Combining N-representability conditions on a budget: 8 electrons in 7 orbitals of acetylene beside nitroxyl, 1.90 Å apart

Acetylene beside nitroxyl, stacked in parallel 1.90 Å apart (atoms 1 to 4 are the first one's). Bond lengths in Å: C1–C2 1.19; N–O 1.20; N–H7 1.06. We keep 8 electrons in 7 localized RHF/6-31G* orbitals, and freeze the other 22. Filled in the mean field: 1 = σ(N–H7), 2 = π(N–O), 3 = p(O), 4 = π(C1–C2). Empty: 5 = π*(N–O), 6 = π*(C1–C2), 7 = σ*(N–H7).

H = Σ h_pq E_pq + ½ Σ (pq|rs)(E_pq E_rs − δ_qr E_ps), where E_pq = a_p†a_q + b_p†b_q, and a and b annihilate up and down electrons. Our bounds are for this finite model, defined by these rounded integrals, with h_pq = h_qp, (pq|rs) = (qp|rs) = (rs|pq) and all others zero. Repulsion integrals under 10 were replaced by their mean field. All energies are in millihartree.
h11 = −3606, h22 = −3706, h33 = −3660, h44 = −2517, h55 = −3205, h66 = −2042, h77 = −2553, h12 = 18, h13 = −159, h14 = −83, h15 = 39, h16 = 16, h17 = −359, h23 = −3, h24 = 232, h25 = 164, h26 = 64, h34 = 7, h36 = 33, h37 = 95, h45 = 248, h46 = −31, h56 = 99, h57 = 5, h67 = −2
(11|11) = 775, (11|22) = 382, (11|33) = 335, (11|44) = 269, (11|55) = 519, (11|66) = 233, (11|77) = 669, (22|22) = 642, (22|33) = 623, (22|44) = 274, (22|55) = 522, (22|66) = 274, (22|77) = 364, (33|33) = 765, (33|44) = 253, (33|55) = 460, (33|66) = 265, (33|77) = 329, (44|44) = 490, (44|55) = 308, (44|66) = 474, (44|77) = 254, (55|55) = 617, (55|66) = 278, (55|77) = 479, (66|66) = 536, (66|77) = 223, (77|77) = 641
(15|15) = 33, (17|17) = 173, (23|23) = 30, (24|24) = 11, (25|25) = 143, (35|35) = 11, (37|37) = 19, (45|45) = 35, (46|46) = 121, (56|56) = 10, (57|57) = 22
(11|14) = 13, (11|16) = −16, (11|17) = 56, (11|24) = −38, (11|25) = 102, (11|26) = −11, (11|37) = 41, (11|45) = −69, (11|46) = 30, (22|13) = 20, (22|17) = 76, (22|24) = −12, (22|25) = −106, (22|26) = −23, (22|36) = −10, (22|37) = −42, (22|45) = −53, (22|46) = −10, (33|13) = 20, (33|17) = 49, (33|25) = −148, (33|26) = −23, (33|36) = −14, (33|37) = −71, (33|45) = −40, (33|46) = −19, (44|12) = −10, (44|15) = −20, (44|17) = 26, (44|25) = 24, (44|26) = 14, (44|45) = 45, (44|46) = 28, (44|56) = 19, (55|13) = 16, (55|17) = 137, (55|24) = −37, (55|25) = 58, (55|26) = −17, (55|45) = −78, (55|46) = 23, (66|15) = −14, (66|17) = 18, (66|26) = 13, (66|45) = 50, (66|46) = −46, (77|13) = −10, (77|14) = 10, (77|16) = −13, (77|17) = 13, (77|24) = −33, (77|25) = 84, (77|26) = −10, (77|37) = 40, (77|45) = −61, (77|46) = 26
(12|15) = 17, (12|57) = 12, (13|17) = 22, (14|15) = −10, (15|27) = 11, (15|57) = 24, (17|24) = −15, (17|25) = 43, (17|37) = −12, (17|45) = −28, (23|35) = −16, (24|25) = −22, (24|45) = 14, (25|37) = 36, (25|45) = −18, (25|46) = 25, (27|57) = 10, (46|56) = 27

What is the best lower bound on the energy E of the lowest singlet that we can find, if the conditions that we add to P, Q and G may cost 3000 in all? The variational 2-RDM (two-electron reduced density matrix) lower bound, or bootstrap, is a semidefinite program. Its unknowns are the one- and two-body moments (expectation values), and it minimizes ⟨H⟩ under conditions that the true state meets. The moments that it finds, the minimizer, need not be those of any state. They can be taken real, and averaged over spin rotations. We start with the sum rules ⟨N⟩ = 8, ⟨E_pq N⟩ = 8⟨E_pq⟩ and ⟨S²⟩ = 0, and with ⟨O†O⟩ ≥ 0 for every O that removes two electrons (the P condition), adds two (Q) or moves one (G).

For orbital 1, say, α1 = a1†a1, β1 = b1†b1, α1′ = 1 − α1, n1 = E11, and m1 = 2 − n1. A configuration lists the number of electrons in each orbital. The upper bound comes from a truncated configuration-interaction (CI) trial state, here multireference CISD (up to two electrons moved from 2222000, 2022200 or 2220020), at −15918.080. Its main configurations, with their weights rounded down, are 2222000 89.2%, 2022200 3.2%, 2220020 2.0%, 2122100 1.5%, 0222002 0.82%, 2221100 0.52%. We build several such states with the help of full CI, which is affordable here, and pick one with a small error. Full CI also guides the search, by showing how much is left to gain. Numbers are computed in floating point unless they are called proved. Proved bounds are rounded outwards. Unproved energies and gains can be off by 1 in their last digit, as we round them so that they add up. Working uses the printed numbers, an expectation value given without working uses the unrounded moments, and a 0 may be a small number rounded.

P, Q and G give −15929.549, which leaves a gap of 11.469. We show a few of the moments, rounded, in units of 10⁻⁴. We mostly pick ones that differ a lot from the trial state's, or that a test below depends on.
moment | meaning | trial state | minimizer
m1m2 | holes in σ(N–H7) times holes in π(N–O) | 41 | 221
m1n5 | holes in σ(N–H7) times electrons in π*(N–O) | 62 | 347
m1n7 | holes in σ(N–H7) times electrons in σ*(N–H7) | 393 | 543
m4n5 | holes in π(C1–C2) times electrons in π*(N–O) | 172 | 598
n5n6 | electrons in π*(N–O) times electrons in π*(C1–C2) | 107 | 571
E71² | a pair from σ(N–H7) to σ*(N–H7) | −1816 | −2076
E52E73 | electrons from π(N–O) to π*(N–O) and from p(O) to σ*(N–H7) | −864 | −1390
Against the trial state, the minimizer changes the terms of H that move no electrons by +26.29. Among the others, it saves most on moving a pair from σ(N–H7) to σ*(N–H7) (−4.48), then two electrons from π(N–O) and p(O) to π*(N–O) and σ*(N–H7) (−3.79), then an electron from π(N–O) to π(C1–C2) (−3.69).
With K = n5 + n6 + n7 electrons excited, ⟨K(K − 1)⟩/⟨K⟩ would be 1 for double excitations alone. It is 0.92 in the trial state and 1.63 in the minimizer, whose excitations come in larger bunches.

Erdahl's T1 condition is ⟨O†O + OO†⟩ ≥ 0 for any sum O of products of three annihilators. The three-body terms cancel. T2 is like T1, but for products of a creator followed by two annihilators. The negative eigenvalues of the whole T1 matrix, over spin orbitals, add up to −2752 in those units, with most weight on products of the orbitals 157 (12%), 246 (9%), 245 (6%) and 346 (4%). Those of T2 add up to −13292, led by 5†46 (3%), 2†17 (3%), 6†46 (2%) and 7†57 (2%).

To find the numbered tests, we scan thousands of simple inequalities at the minimizer, and pick a few that it breaks, favouring short ones with a large estimated gain.

(1) X = β2′ + α7 − α1′ takes integer values, so X(X − 1) ≥ 0.
⟨½X(X − 1)⟩ = ⟨α1′ − α1′β2′ − α1′α7 + β2′α7⟩ = 149 − 64 − 141 + 44 = −12, which is impossible. The trial state gives 12.2.

(2) This tests the amplitude for moving two electrons from π(N–O) and p(O) to π*(N–O) and σ*(N–H7) with the T2 operators u = b2†a1a7, v = b1†a2a7 and w = b5†a1a3, writing (u,v) for ⟨u†v + vu†⟩.
(u,u) = ⟨α1β2′α7 + α1′β2α7′⟩ = ⟨α1′ − α1′β2′ − α1′α7 + β2′α7⟩ = 149 − 64 − 141 + 44 = −12, which is already impossible
(v,v) = ⟨β1′α2α7 + β1α2′α7′⟩ = ⟨α2′ − β1′α2′ + β1′α7 − α2′α7⟩ = 601 − 64 + 130 − 41 = 626
(w,w) = ⟨α1α3β5′ + α1′α3′β5⟩ = ⟨1 − α1′ − α3′ − β5 + α1′α3′ + α1′β5 + α3′β5⟩ = 10000 − 149 − 65 − 664 + 41 + 91 + 30 = 9284
(u,v) = ⟨−a2†b2†b1a1⟩ = −64
(u,w) = ⟨−a7†b5†b2a3⟩ = 334
(v,w) = 0
For O = 20u + 2v − w, (O,O) = 400(−12) + 4(626) + 9284 + 80(−64) − 40(334) − 4(0) = −11492, which is impossible. The trial state gives 5639.

(3) X = α5 + α7 − α1′ takes integer values, so X(X − 1) ≥ 0.
⟨½X(X − 1)⟩ = ⟨α1′ − α1′α5 − α1′α7 + α5α7⟩ = 149 − 82 − 141 + 65 = −9, which is impossible. The trial state gives 9.2.

T2′ extends T2 by letting each of its two squares add its own single annihilators, on any of the same orbitals, to O. Braces limit O to some orbitals. Three sets in braces give the orbitals for each of O's three factors. Doublet or quartet limits O to that spin. We can ask that a few orbitals have a positive reduced density matrix, with only the electron numbers and spins that the other orbitals can complete. Its higher moments are new unknowns, shared with any other condition on those orbitals.
A condition's cost is its number of Lagrange multipliers: one for an equation or inequality, and r(r + 1)/2 for each spin block with r rows, which makes 3724 for P, Q and G. Its least eigenvalue is that of its matrix at the current minimizer, in the moments' units, with a row for each distinct product of operators. Its gain is the rise in the bound when we add it and solve again. A density matrix has a row for each allowed state. Higher moments are chosen to make the least eigenvalue as large as possible, even where kept conditions share them.
These are the candidates, each tried on its own. Some come from the tests. The others are of types drawn at random, with any orbitals picked from many choices for a large estimated gain, at this minimizer or at the one with another candidate added.
condition | cost | least eigenvalue | gain
(a) (3) for every choice of orbitals | 35 | – | 0.152
(b) T2 on {1,2,5}†{1,2}{3,7} | 378 | −40 | 0.790
(c) density matrices of {1,2,7}, {2,4,6}, {2,5,6} and {4,5,6} | 420 | −8.8 | 2.781
(d) density matrix of {1,2,5,7} | 902 | −1.1 | 1.836
(e) density matrix of {2,4,5,6} | 902 | −3.0 | 3.835
(f) quartet T2 on {1,2,3,5,7} | 1275 | −55 | 2.523
(g) T2′ on {2,4,5,6}†{4,6}{2,4,5,6} | 1806 | −107 | 2.500
(h) T2 on {2,4,5,6}†{2,4,5}{2,5,6} | 1896 | −103 | 2.337

Do the gains add? We try some pairs.
conditions | cost | sum of their gains | gain together
(a) and (c) | 455 | 2.933 | 2.910
(b) and (d) | 1280 | 2.626 | 2.112
(b) and (f) | 1653 | 3.313 | 2.524
(b) and (g) | 2184 | 3.290 | 3.180
(c) and (d) | 1322 | 4.617 | 4.105
(c) and (e) | 1322 | 6.616 | 4.399
(c) and (h) | 2316 | 5.118 | 3.208
(d) and (e) | 1804 | 5.671 | 5.593
(d) and (f) | 2177 | 4.359 | 2.844
(d) and (g) | 2708 | 4.336 | 4.301
(e) and (f) | 2177 | 6.358 | 6.229
(f) and (g) | 3081 | 5.023 | 5.013
Of these pairs, (c) and (e) overlap most, by 2.217. No pair gains much more than its parts.

These are all the combinations that fit the budget and leave no room for another candidate.
conditions | cost | sum of their gains | gain together
(a), (b), (c), (d) and (e) | 2637 | 9.394 | 5.778
(a), (b), (c) and (f) | 2108 | 6.246 | 4.758
(a), (b), (c) and (g) | 2639 | 6.223 | 3.601
(a), (b), (c) and (h) | 2729 | 6.060 | 3.599
(a), (b), (d) and (f) | 2590 | 5.301 | 2.844
(a), (b), (e) and (f) | 2590 | 7.300 | 6.241
(a), (c), (d) and (f) | 2632 | 7.292 | 5.175
(a), (c), (e) and (f) | 2632 | 9.291 | 6.236
(a), (d) and (g) | 2743 | 4.488 | 4.332
(a), (d) and (h) | 2833 | 4.325 | 4.236
(a), (e) and (g) | 2743 | 6.487 | 3.860
(a), (e) and (h) | 2833 | 6.324 | 3.860
(b), (c), (d) and (f) | 2975 | 7.930 | 5.175
(b), (c), (e) and (f) | 2975 | 9.929 | 6.242
We keep (b), (c), (e) and (f). Adding up the separate gains would have made the same choice.

The gap is now 5.227. What is still wrong with the minimizer?
moment | meaning | trial state | minimizer
m1n7 | holes in σ(N–H7) times electrons in σ*(N–H7) | 393 | 470
m4n7 | holes in π(C1–C2) times electrons in σ*(N–H7) | 15 | 266
n6n7 | electrons in π*(C1–C2) times electrons in σ*(N–H7) | 10 | 270
E52 | an electron from π(N–O) to π*(N–O) | 1360 | 1462
E65 | an electron from π*(N–O) to π*(C1–C2) | −329 | −458
Against the trial state, the minimizer changes the terms of H that move no electrons by +19.59. Among the others, it saves most on moving an electron from π*(N–O) to π*(C1–C2) (−3.26), then an electron from π(N–O) to π*(N–O) (−2.98), then an electron from π(N–O) to π(C1–C2) (−2.87).
⟨K(K − 1)⟩/⟨K⟩ is 1.26, against 0.92 in the trial state.

The negative eigenvalues of T1 add up to −1323, led by 157 (10%), 147 (9%), 467 (7%) and 127 (7%). Those of T2 add up to −5996, led by 5†17 (3%), 2†17 (2%), 6†17 (2%) and 4†36 (2%).

(4) X = α1′ + β1′ + β6 − α7 − β7 takes integer values, so X(X − 1) ≥ 0.
⟨½X(X − 1)⟩ = ⟨α7 + β7 + α1′β1′ + α1′β6 + β1′β6 − α1′α7 − β1′α7 − α1′β7 − β1′β7 − β6α7 − β6β7 + α7β7⟩ = 145 + 145 + 109 + 47 + 44 − 123 − 112 − 112 − 123 − 74 − 61 + 106 = −9, which is impossible. The trial state gives 40.

(5) This tests the amplitude for moving an electron from σ(N–H7) to π*(C1–C2) with the T2 operators u = b6†a1a7, v = b1†a1a7 and w = b2†a1a5.
(u,u) = ⟨α1β6′α7 + α1′β6α7′⟩ = ⟨α7 + α1′β6 − α1′α7 − β6α7⟩ = 145 + 47 − 123 − 74 = −5, which is already impossible
(v,v) = ⟨α1β1′α7 + α1′β1α7′⟩ = ⟨α1′ − α1′β1′ − α1′α7 + β1′α7⟩ = 140 − 109 − 123 + 112 = 20
(w,w) = ⟨α1β2′α5 + α1′β2α5′⟩ = ⟨α1′ − α1′β2′ − α1′α5 + β2′α5⟩ = 140 − 39 − 44 + 405 = 462
(u,v) = ⟨b6†b1α1′ − b6†b1α7⟩ = −2 − 8 = −10
(u,w) = ⟨−a5†b6†b2a7⟩ = 5
(v,w) = ⟨−a7†b2†b1a5⟩ = 77
For O = 8u + 5v − w, (O,O) = 64(−5) + 25(20) + 462 + 80(−10) − 16(5) − 10(77) = −1008, which is impossible. The trial state gives 1555.

Leaving out each addition in turn would lose 0.007, 0.002, 1.484 and 1.660. For comparison, P, Q and G would leave 4.136 with all of T1 at a cost of 6958, or 1.596 with all of T2′ at a cost of 74781.

For the conditions that we kept, the Lagrange multipliers write H as a constant plus terms with nonnegative expectation values (a sum-of-squares certificate, too long to print). Rounding them and the trial state, checking in exact arithmetic and rounding the result outwards proves −15923.307 ≤ E ≤ −15918.079.
Evaluating the certificate in the trial state shows where the remaining gap is, rounded so as to add up: 0.187 in P, 0.658 in Q, 3.109 in G, 0.043 in T2 on {1,2,5}†{1,2}{3,7}, 0.157 in the density matrices of {1,2,7}, {2,4,6}, {2,5,6} and {4,5,6}, 0.463 in the density matrix of {2,4,5,6} and 0.610 in quartet T2 on {1,2,3,5,7}. Full CI gives −15919.469, so 1.389 of the gap is the trial state's own error.